Testing the largest local energy for a sech-type well on the line

(a) A particle on the line has H = −d²/dx² + V with V = −6 sech²x − 8 sech⁶x (ħ²/2m = 1). E₀ is its lowest energy. The ground state has no node, so work among even states. Put y = sech²x ∈ (0, 1], so that y′ = −2y tanh x, tanh²x = 1 − y and V = −6y − 8y³. Let φ > 0 have −φ′/φ = W, where W = (4 − 3y) tanh x. Prove or refute the claim E₀ ≤ sup Hφ/φ.
(b) As in (a), with V = −6 sech²x − 12 sech⁶x (which becomes −6y − 12y³) and W = (4 + 4y) tanh x.
(c) As in (a), with V = −6 sech²x − 20 sech⁶x (which becomes −6y − 20y³) and W = (4 + 3y/2) tanh x.

Bounds are rounded outwards (lower ones down, upper ones up). Gaps and percentages come from the rounded numbers as printed.

(a) The local energy is U = Hφ/φ = V + W′ − W². Here
  W′ = 10y − 9y² and W² = 16 − 40y + 33y² − 9y³
  U = −16 + 44y − 42y² + y³
  −108/25 − U = 292/25 − 44y + 42y² − y³ = (y − 1/2)²(53/8 − y) + (275/8)(y − 27/50)² ≥ 0
so sup U ≤ −108/25 = −4.32. As W → 4 as x → ∞, φ is normalizable and its energy is an average of U, and the claim is true.

The other half of Barta's inequality, E₀ ≥ inf U, holds for any other W too, and needs no decay. With W = (a + by) tanh x, U = −a² + (a² − 2ab + a − 2b − 6)y + (2ab − b² + 3b)y² + (b² − 8)y³, and inf U is largest near a = 2.65 and b = 1.80. For W = (21/8 + 73y/40) tanh x,
  W′ = 219y²/40 − 41y/40 and W² = 441/64 + 861y/320 − 10001y²/1600 − 5329y³/1600
  U = −441/64 − 3109y/320 + 18761y²/1600 − 7471y³/1600
  U + 1911/200 = (y − 3/4)²(15109/3200 − 7471y/1600) + (87/10240 − 173y/25600) ≥ 0
so E₀ ≥ −1911/200 = −9.555.

Upper bound. The state ψ = (sech x)^a has ⟨yⁿ⁺¹⟩/⟨yⁿ⟩ = 2(a + n)/(2a + 2n + 1), and kinetic energy a²/(2a + 1). So ⟨H⟩ = a²/(2a + 1) − 12a/(2a + 1) − 64a(a + 1)(a + 2)/((2a + 1)(2a + 3)(2a + 5)), which has a minimum near a = 4.03, and a = 4 gives E₀ ≤ 16/9 − 16/3 − 2560/429 = −12256/1287 < −9.5229.

So −9.5550 ≤ E₀ ≤ −9.5229, a gap of 0.72% of the zero-point energy (4.47). Numerically (uncertified) E₀ ≈ −9.53126. On the same scale the lower bound misses it by 0.53%, and the upper bounds −4.3200 and −9.5229 by 117% and 0.19%.

(b) Here
  W′ = 12y² − 4y and W² = 16 + 16y − 16y² − 16y³
  U = −16 − 26y + 28y² + 4y³
  −10 − U = 6 + 26y − 28y² − 4y³ = (1 − y)(6 + 32y + 4y²) ≥ 0
so sup U ≤ −10. As W → 4 as x → ∞, φ is normalizable and its energy is an average of U, and the claim is true.

With W = ay tanh x, U = −(2a + 6)y + (3a − a²)y² + (a² − 12)y³, and inf U is largest near a = 5.13. For W = 5y tanh x,
  W′ = 15y² − 10y and W² = 25y² − 25y³
  U = −16y − 10y² + 13y³
  U + 327/25 = 327/25 − 16y − 10y² + 13y³ = (y − 19/20)²(1991/560 + 13y) + (6241/560)(y − 1487/1580)² ≥ 0
so E₀ ≥ −327/25 = −13.08.

Upper bound. The state ψ = (sech x)^a has ⟨yⁿ⁺¹⟩/⟨yⁿ⟩ = 2(a + n)/(2a + 2n + 1), and kinetic energy a²/(2a + 1). So ⟨H⟩ = a²/(2a + 1) − 12a/(2a + 1) − 96a(a + 1)(a + 2)/((2a + 1)(2a + 3)(2a + 5)), which has a minimum near a = 4.90, and a = 5 gives E₀ ≤ 25/11 − 60/11 − 1344/143 = −1799/143 < −12.58.

So −13.08 ≤ E₀ ≤ −12.58, a gap of 9.2% of the zero-point energy (5.41). Numerically (uncertified) E₀ ≈ −12.592. On the same scale the lower bound misses it by 9.0%, and the upper bounds −10.00 and −12.58 by 48% and 0.22%.

(c) Here
  W′ = y + 9y²/2 and W² = 16 − 4y − 39y²/4 − 9y³/4
  U = −16 − y + 57y²/4 − 71y³/4
  −121/8 − U = 7/8 + y − 57y²/4 + 71y³/4 = (y − 1/2)²(7/2 + 71y/4) + y/16 ≥ 0
so sup U ≤ −121/8 = −15.125. As W → 4 as x → ∞, φ is normalizable and its energy is an average of U, and the claim is true.

With W = (a + by) tanh x, U = −a² + (a² − 2ab + a − 2b − 6)y + (2ab − b² + 3b)y² + (b² − 20)y³, and inf U is largest near a = 3.64 and b = 3.34. For W = (147/40 + 33y/10) tanh x,
  W′ = 99y²/10 − 117y/40 and W² = 21609/1600 + 17199y/1600 − 2673y²/200 − 1089y³/100
  U = −21609/1600 − 31479y/1600 + 4653y²/200 − 911y³/100
  U + 761/40 = (1 − y)[(911/100)(y − 2831/3644)² + 381/18220] ≥ 0
so E₀ ≥ −761/40 = −19.025.

Upper bound. The state ψ = (sech x)^a has ⟨yⁿ⁺¹⟩/⟨yⁿ⟩ = 2(a + n)/(2a + 2n + 1), and kinetic energy a²/(2a + 1). So ⟨H⟩ = a²/(2a + 1) − 12a/(2a + 1) − 160a(a + 1)(a + 2)/((2a + 1)(2a + 3)(2a + 5)), which has a minimum near a = 6.41, and a = 6 gives E₀ ≤ 36/13 − 72/13 − 3584/221 = −4196/221 < −18.986.

So −19.025 ≤ E₀ ≤ −18.986, a gap of 0.56% of the zero-point energy (6.99). Numerically (uncertified) E₀ ≈ −19.0093. On the same scale the lower bound misses it by 0.22%, and the upper bounds −15.125 and −18.986 by 56% and 0.33%.